Proving Temple's hypothesis for ¹A₁, ³B₂ and ¹B₂ in two electrons on three charges 2/3 (isosceles triangle with apex angle 120°, R = 4 bohr)

Two electrons move in the continuum around fixed point charges: X(1) and X(3) are each a distance R from X(2), at an angle of 120°, where R = 4. In atomic units Ĥ = h₁ + h₂ + 1/r₁₂, with h = −∇²/2 − (2/3)/r_X(1) − (2/3)/r_X(2) − (2/3)/r_X(3). Energies omit the Coulomb energy among the centres, 2·(4/9)/4 + (4/9)/6.928 ≈ 0.286. The point group is C2v, with X(1) at (0, 3.46, −0.67), X(2) at (0, 0, 1.33) and X(3) at (0, −3.46, −0.67). In each of the sectors ¹A₁ (totally symmetric), ³B₂ (transforming like y) and ¹B₂, the levels are E₀ ≤ E₁ ≤ …, with each multiplet counted once. How much repulsion must a bound on E₁ keep for Temple's inequality to bound E₀?

Bounds are rounded outwards (lower ones and ρ down, upper ones up). Gaps and widths come from the printed numbers, and the gaps are rounded up.

For a normalized ψ of K symmetrized correlated Gaussians, λ = ⟨Ĥ⟩ is an upper bound and r = (Ĥ − λ)ψ is the residual. If λ < ρ ≤ E₁, then (Ĥ − E₀)(Ĥ − ρ) ≥ 0, which gives Temple's E₀ ≥ λ − ‖r‖²/(ρ − λ). Even with half its kinetic energy, h is certified to stay above −0.83. So with T the electrons' kinetic energy and any s > 0, Ĥ + c ≥ (T + s)/2 for c = 1.66 + s/2. Dividing the product by Ĥ + c discounts the residual's short wavelengths, and gives the weighted bound E₀ ≥ λ − μ(ρ + c)/(ρ − λ) for a certified μ ≥ 2⟨r|(T + s)⁻¹|r⟩. Both norms are rounded up far enough to cover the rounding of λ.

The states of h below −0.101 are counted by the eigenvalues above 1 of its Birman–Schwinger kernel. Expanding that in 1518 Sturmians, with a bound on the rest, shows that eigenvalue number 29 is at most 0.978, so there are only 28: 12×a₁ + 7×b₂ + 6×b₁ + 3×a₂. Gaussian orbitals |i⟩ approximate those, and 3×b₁ + 5×a₁ + 3×b₂ + a₂ more allow for correlation. Bounds on their residuals prove h ≥ Σ eᵢ|i⟩⟨i| − 0.101(1 − P), where P projects on all 40. These are the main ones used below, with their radius about the centre of charge, their mean inverse distance from each kind of centre (which shows where they sit) and their e:

orbital | √⟨r²⟩ | ⟨1/r_X(1)⟩ | ⟨1/r_X(2)⟩ | e
1a₁ | 2.82 | 0.31 | 0.58 | −0.5812
1b₂ | 3.98 | 0.44 | 0.26 | −0.4728
2a₁ | 3.96 | 0.36 | 0.44 | −0.4036
3a₁ | 4.9 | 0.23 | 0.25 | −0.2820
4a₁ | 6.4 | 0.18 | 0.20 | −0.2336
2b₂ | 5.8 | 0.21 | 0.22 | −0.2250
3b₂ | 8.1 | 0.17 | 0.15 | −0.1960
5a₁ | 7.1 | 0.16 | 0.19 | −0.1859
4b₂ | 8.0 | 0.17 | 0.16 | −0.1448

Without repulsion a configuration has its bare energy, the sum of its e. A state with an electron outside P is only known to lie above −0.5812 − 0.101 = −0.6822, a ceiling on every bound from these orbitals. Bazley's projection restores part of the repulsion: by Cauchy–Schwarz, 1/r₁₂ is at least the operator that is (Q r₁₂ Q)⁻¹ on a set Q of configurations and 0 elsewhere, so that replacement lowers every level. A bound is set either by an eigenvalue of the matrix inside Q or by something left outside. Q starts from the lowest two configurations. Each later step adds the lowest one outside if that holds the bound down, and otherwise the one that gains most at that step. The first few give a certificate: with their bare energies D on a diagonal and a rounded matrix M ≥ Q r₁₂ Q, completing squares in D + M⁻¹ − x leaves as many negative ones as there are eigenvalues below x. That is done with the exact M⁻¹ and shown rounded, without terms under 0.0005, and rounding M and x can leave it a little below the table's row for the same configurations. The conclusions use each table's last row, and not these short certificates. Each table also shows how far below λ the two bounds on E₀ fall with that ρ, rounded up.

¹A₁ has 17·18/2 (a₁⊗a₁) + 10·11/2 (b₂⊗b₂) + 9·10/2 (b₁⊗b₁) + 4·5/2 (a₂⊗a₂) = 263 configurations. With K = 256 (60 s), λ = −0.88359434, ‖r‖² = 0.00103, s = 0.5, c = 1.91 and μ = 5.15×10⁻⁷.

added to Q | its bare energy | ρ set by | ρ | ρ − λ | Temple gap | weighted gap
nothing |  | 1a₁ 2a₁ | −0.985 | −0.10140566 | no bound | no bound
(1a₁)² | −0.5812 − 0.5812 = −1.1624 | (1b₂)² | −0.946 | −0.06240566 | no bound | no bound
1a₁ 2a₁ | −0.5812 − 0.4036 = −0.9848 | Q's matrix | −0.889 | −0.00540566 | no bound | no bound
(1b₂)² | −0.4728 − 0.4728 = −0.9456 | 1a₁ 3a₁ | −0.864 | 0.01959434 | 0.0526 | 0.00002750
1a₁ 3a₁ | −0.5812 − 0.2820 = −0.8632 | 1a₁ 4a₁ | −0.815 | 0.06859434 | 0.0151 | 0.00000823
1a₁ 4a₁ | −0.5812 − 0.2336 = −0.8148 | (2a₁)² | −0.808 | 0.07559434 | 0.0137 | 0.00000751
(2a₁)² | −0.4036 − 0.4036 = −0.8072 | 1a₁ 5a₁ | −0.768 | 0.11559434 | 0.00892 | 0.00000509
all 263 |  | Q's matrix | −0.746 | 0.13759434 | 0.00749 | 0.00000436

In this order it takes three configurations to lift ρ above λ. For the first three, with x = −0.747:

rows of M | rows of M⁻¹, to four decimals | diagonal of D + M⁻¹ − x
3.55  −0.86  0.84 | 0.3031  0.0525  −0.0369 | −0.1123
−0.86  4.01  −1.36 | 0.0525  0.2840  0.0690 | 0.0462
0.84  −1.36  4.96 | −0.0369  0.0690  0.2268 | 0.0282

The quadratic form is about −0.112(v₁ − 0.468v₂ + 0.329v₃)² + 0.0708(v₂ + 0.731v₃)² + 0.0026v₃². Outside Q nothing is below 1a₁ 3a₁ at −0.8632, so E₁ ≥ −0.8632.

³B₂ has 17·10 (a₁⊗b₂) + 9·4 (b₁⊗a₂) = 206 configurations. With K = 256 (59 s), λ = −0.85987364, ‖r‖² = 0.00108, s = 0.5, c = 1.91 and μ = 2.79×10⁻⁷.

added to Q | its bare energy | ρ set by | ρ | ρ − λ | Temple gap | weighted gap
nothing |  | 1b₂ 2a₁ | −0.877 | −0.01712636 | no bound | no bound
1a₁ 1b₂ | −0.5812 − 0.4728 = −1.0540 | Q's matrix | −0.869 | −0.00912636 | no bound | no bound
1b₂ 2a₁ | −0.4728 − 0.4036 = −0.8764 | 1a₁ 2b₂ | −0.807 | 0.05287364 | 0.0205 | 0.00000583
1a₁ 2b₂ | −0.5812 − 0.2250 = −0.8062 | 1a₁ 3b₂ | −0.778 | 0.08187364 | 0.0132 | 0.00000386
1a₁ 3b₂ | −0.5812 − 0.1960 = −0.7772 | 1b₂ 3a₁ | −0.755 | 0.10487364 | 0.0103 | 0.00000308
1b₂ 3a₁ | −0.4728 − 0.2820 = −0.7548 | 1a₁ 4b₂ | −0.726 | 0.13387364 | 0.00807 | 0.00000247
1a₁ 4b₂ | −0.5812 − 0.1448 = −0.7260 | 1b₂ 4a₁ | −0.707 | 0.15287364 | 0.00707 | 0.00000220
all 206 |  | Q's matrix | −0.695 | 0.16487364 | 0.00656 | 0.00000206

In this order it takes two configurations to lift ρ above λ. For the first three, with x = −0.704:

rows of M | rows of M⁻¹, to four decimals | diagonal of D + M⁻¹ − x
5.39  −1.10  0.09 | 0.1925  0.0339  −0.0020 | −0.1575
−1.10  6.24  −0.15 | 0.0339  0.1663  0.0036 | −0.0061
0.09  −0.15  6.00 | −0.0020  0.0036  0.1668 | 0.0646

The quadratic form is about −0.158(v₁ − 0.215v₂ + 0.013v₃)² + 0.0646(v₃ + 0.050v₂)² + 0.0010v₂². Outside Q nothing is below 1a₁ 3b₂ at −0.7772, so E₁ ≥ −0.7772.

¹B₂ has 17·10 (a₁⊗b₂) + 9·4 (b₁⊗a₂) = 206 configurations. With K = 256 (60 s), λ = −0.77867524, ‖r‖² = 0.00134, s = 0.5, c = 1.91 and μ = 7.41×10⁻⁷.

added to Q | its bare energy | ρ set by | ρ | ρ − λ | Temple gap | weighted gap
nothing |  | 1b₂ 2a₁ | −0.877 | −0.09832476 | no bound | no bound
1a₁ 1b₂ | −0.5812 − 0.4728 = −1.0540 | 1a₁ 2b₂ | −0.807 | −0.02832476 | no bound | no bound
1b₂ 2a₁ | −0.4728 − 0.4036 = −0.8764 | Q's matrix | −0.791 | −0.01232476 | no bound | no bound
1a₁ 2b₂ | −0.5812 − 0.2250 = −0.8062 | 1a₁ 3b₂ | −0.778 | 0.00067524 | 1.99 | 0.00124225
1a₁ 3b₂ | −0.5812 − 0.1960 = −0.7772 | 1b₂ 3a₁ | −0.755 | 0.02367524 | 0.0566 | 0.00003615
1b₂ 3a₁ | −0.4728 − 0.2820 = −0.7548 | 1a₁ 4b₂ | −0.726 | 0.05267524 | 0.0255 | 0.00001666
1a₁ 4b₂ | −0.5812 − 0.1448 = −0.7260 | 1b₂ 4a₁ | −0.707 | 0.07167524 | 0.0187 | 0.00001244
all 206 |  | ceiling | −0.683 | 0.09567524 | 0.0141 | 0.00000951

In this order it takes three configurations to lift ρ above λ. For the first four, with x = −0.652:

rows of M | rows of M⁻¹, to four decimals | diagonal of D + M⁻¹ − x
3.72  −0.83  0.31  −0.85 | 0.2888  0.0575  −0.0089  0.0282 | −0.1132
−0.83  3.90  −0.69  0.33 | 0.0575  0.2743  0.0292  −0.0055 | 0.0499
0.31  −0.69  5.88  0.09 | −0.0089  0.0292  0.1740  −0.0041 | 0.0198
−0.85  0.33  0.09  8.06 | 0.0282  −0.0055  −0.0041  0.1273 | 0.0021

The quadratic form is about −0.113(v₁ − 0.508v₂ + 0.079v₃ − 0.249v₄)² + 0.0791(v₂ + 0.312v₃ + 0.112v₄)² + 0.0128(v₃ − 0.707v₄)² + 0.0017v₄². Outside Q nothing is below 1b₂ 3a₁ at −0.7548, so E₁ ≥ −0.7548.

Below, E₀ is enclosed by λ and the smallest gap. Separate Ritz calculations bound E₁ from above. The width of E₀'s enclosure is given relative to the ionization energy (the ion's ground energy, from a separate trial function, less this level's upper bound: −0.580 + 0.883 = 0.303 for ¹A₁, −0.580 + 0.859 = 0.279 for ³B₂, −0.580 + 0.778 = 0.198 for ¹B₂).

sector | leading configurations of E₀ → E₁ (uncertified) | E₀ | width | E₁ | E₁ − E₀
¹A₁ | (1a₁)² (68%) → (1b₂)² (39%) | [−0.88359870, −0.88359434] | 0.0014% | [−0.746, −0.739] | [0.137, 0.145]
³B₂ | 1a₁ 1b₂ (92%) → 1b₂ 2a₁ (89%) | [−0.85987570, −0.85987364] | 0.00074% | [−0.695, −0.690] | [0.164, 0.170]
¹B₂ | 1a₁ 1b₂ (78%) → not identified | [−0.77868475, −0.77867524] | 0.0048% | [−0.683, −0.654] | [0.095, 0.125]

The second Ritz value of ψ's Gaussians, −0.649 in ¹B₂, is above E₁ and would be a false ρ. The lowest triplet is ³B₂, as the same methods give ³A₁ ≥ −0.7710, ³B₁ ≥ −0.6905 and at least −0.6822 in every other sector.